Is there a bond in the 13nπ state of LiH³⁺?

An electron in ℝ³ has H = −½Δ − 3/r_A − 1/r_B in atomic units, with A and B fixed R apart. In ξ = (r_A+r_B)/R and η = (r_B−r_A)/R, the level that becomes 13n in the united atom, 13nπ, has axial angular momentum m = 1, 2 nodes in ξ and 9 nodes in η. With its energy E(R), does W = E + 3/R have a well, or dip under its limit at infinite R?

Bounds are rounded outwards (lower ones down, upper ones up), with distances after "good to" rounded up. The percentage and the limit on t come from the printed numbers, and are rounded down.

The levels 4pπ, 5dπ, … differ only in η nodes and never cross. At large R the first 9 go to A's n = 4 to 11 and B's n = 4, so 13nπ ends at −1/32 on A (in a tie B's state is lower, as it feels the larger neighbour), with n = 12 and parabolic numbers n₁ = 2, n₂ = 8. There W ≈ −1/32 + 2/R − 36/R² − 584/R³ (uncertified), which repels at long range through the charges 1 and 2 of the fragments.

With E = −2p²/R², 2r_Ar_B(H−E) is the sum of X = −∂(ξ²−1)∂ + 1/(ξ²−1) + p²(ξ²−1) − 4Rξ on ξ > 1 and Y = −∂(1−η²)∂ + 1/(1−η²) + p²(1−η²) − 2Rη on |η| < 1. X's third eigenvalue α and Y's tenth β grow with p and cancel at the level, so 13nπ lies above a trial energy exactly when α + β > 0 there. On Laguerre and Legendre series, X and Y are diagonal plus a sum of squares. Dropping the squares beyond a cut gives exact floors under α and β, and zeroing the coefficients beyond it gives ceilings. At R = 77, cuts at N Laguerre and L Legendre terms give:
N | L | W ≥ | W ≤ | above −1/32?
4 | 11 | −0.0531 | −0.0029 | undecided
4 | 13 | −0.0336 | −0.0081 | undecided
5 | 15 | −0.0266 | −0.0123 | yes
5 | 17 | −0.0191 | −0.0140 | yes
5 | 19 | −0.0167 | −0.0148 | yes
6 | 21 | −0.0154 | −0.0152 | yes

By the virial theorem the product RE falls as R grows, with slope −⟨−½Δ⟩. So a floor under E at R keeps W ≥ −1/32 inwards as far as (RE + 3)/(−1/32). From R = 300:
E(300) ≥ −0.0351, so RW ≥ 300×(−0.0351) + 3 = −7.53, good to 241.
E(241) ≥ −0.0361, so RW ≥ 241×(−0.0361) + 3 = −5.7001, good to 183.
E(183) ≥ −0.038, so RW ≥ 183×(−0.038) + 3 = −3.954, good to 127.
E(127) ≥ −0.0425, so RW ≥ 127×(−0.0425) + 3 = −2.3975, good to 77.
E(77) ≥ −0.0542, so RW ≥ 77×(−0.0542) + 3 = −1.1734, good to 38.
E(38) ≥ −0.0564, so RW ≥ 38×(−0.0564) + 3 = 0.8568, which isn't negative.
These 6 steps (80 ms) prove W ≥ −1/32 for all R ≤ 300. They exclude neither a well above −1/32 nor one beyond 300. The 2/R alone would allow steps of 2/(1/32) ≈ 64; the first is 59, and the shortest but the last 39.

At R = 77, E ≤ −0.05419 lies at least 0.0229 under −1/32, which is at least 58.7% of the repulsion 3/77. Multiplying both charges by t and dividing R by t multiplies E by t² and the repulsion by t³, so 13nπ would dip under its limit for t < 0.587.